A stack of four layers of electrons

Fermions with the Coulomb interaction fill parallel planes, each with density 1/(πr_s²) and a neutralizing background in that plane, with no tunnelling. In Hartree units, we bound the ground-state energy per particle, ε, for d = 6, 30 and 40.

Layer | Height z | Charge | r_s | Flavours | Mass
1 | 0 | −1 | 20 | 6 | 1
2 | d | −1 | 30 | 6 | 1
3 | 2d | −1 | 30 | 2 | 1
4 | 4d | −1 | 30 | 1 | 2

Bounds on ε are rounded outwards (lower ones down, upper ones up). Gaps and the trial's gain come from the printed numbers.

A layer with ν flavours has kinetic energy at least t = 1/(ν m r_s²), and its Fermi sea has the exchange energy −8/(3π√ν r_s). From above, each layer is independently a sea, a polarized sea or a crystal (a polarized determinant of Gaussians on a triangular lattice). Let x be its share of the particles.

Layer | Share x | t | Exchange | Best state | Kinetic | Potential
1 | 9/21 | 0.000417 | −0.0173 | crystal | 0.00592 | −0.05065
2 | 4/21 | 0.000185 | −0.0116 | crystal | 0.00308 | −0.03426
3 | 4/21 | 0.000556 | −0.0200 | crystal | 0.00308 | −0.03426
4 | 4/21 | 0.000556 | −0.0283 | crystal | 0.00212 | −0.03502
So Σxt = 0.00043 and ε ≤ −0.0373.

From below (Onsager, Lieb–Narnhofer), smear each charge of layer i, and its background, over a ball of radius Rᵢ, and let zᵢⱼ be the layers' distances. By Newton's theorem that can only lower repulsion. The smeared energy is positive, once the self-energies 3x/(5R) are added. A sheet's potential is −2πn|z|, so unsmearing the backgrounds costs xᵢ⟨|zᵢⱼ + h − h′| − zᵢⱼ⟩/r_s,j² for each ordered pair of layers, h and h′ being heights in their balls. Within a layer that's 18xR/(35r_s²). For hollow shells 3/5 and 18/35 become 1/2 and 2/3.

d = 6 | 1 | 2 | 3 | 4
R | 16.7 | 16.2 | 16.9 | 21.3
R/r_s | 0.84 | 0.54 | 0.56 | 0.71
self-energy | 0.01540 | 0.00705 | 0.00676 | 0.00537
own background | 0.00920 | 0.00176 | 0.00184 | 0.00232
The overlap 1–2 (16.7 + 16.2 > 6) costs 0.00356, 2–3 (16.2 + 16.9 > 6) costs 0.00160, 1–3 (16.7 + 16.9 > 12) costs 0.00129, 3–4 (16.9 + 21.3 > 12) costs 0.00088, 2–4 (16.2 + 21.3 > 18) costs 0.00025 and 1–4 (16.7 + 21.3 > 24) costs 0.00012. So ε ≥ 0.00043 − 0.03458 − 0.01512 − 0.00770, which certifies −0.0570.

d = 30 | 1 | 2 | 3 | 4
R | 21 | 27 | 29 | 32
R/r_s | 1.1 | 0.90 | 0.97 | 1.1
self-energy | 0.01224 | 0.00423 | 0.00394 | 0.00357
own background | 0.01157 | 0.00294 | 0.00316 | 0.00348
The overlap 2–3 (27 + 29 > 30) costs 0.00022 and 1–2 (21 + 27 > 30) costs 0.00016. The remaining overlap 3–4 costs less than 0.00001. So ε ≥ 0.00043 − 0.02398 − 0.02115 − 0.00039, which certifies −0.0451.

d = 40 | 1 | 2 | 3 | 4
R | 22 | 30 | 31 | 32
R/r_s | 1.1 | 1.0 | 1.0 | 1.1
self-energy | 0.01169 | 0.00381 | 0.00369 | 0.00357
own background | 0.01212 | 0.00327 | 0.00337 | 0.00348
The overlap 2–3 (30 + 31 > 40) costs 0.00006 and 1–2 (22 + 30 > 40) costs 0.00002. So ε ≥ 0.00043 − 0.02276 − 0.02224 − 0.00008, which certifies −0.0447.

ε ≥ | d = 6 | d = 30 | d = 40
equal shells | −0.0601 (R = 13.9) | −0.0477 (R = 19.8) | −0.0473 (R = 21)
unequal shells | −0.0597 | −0.0469 | −0.0464
unequal balls | −0.0570 | −0.0451 | −0.0447
best gap/0.0377, the trial's gain over Σxt | 52% | 21% | 20%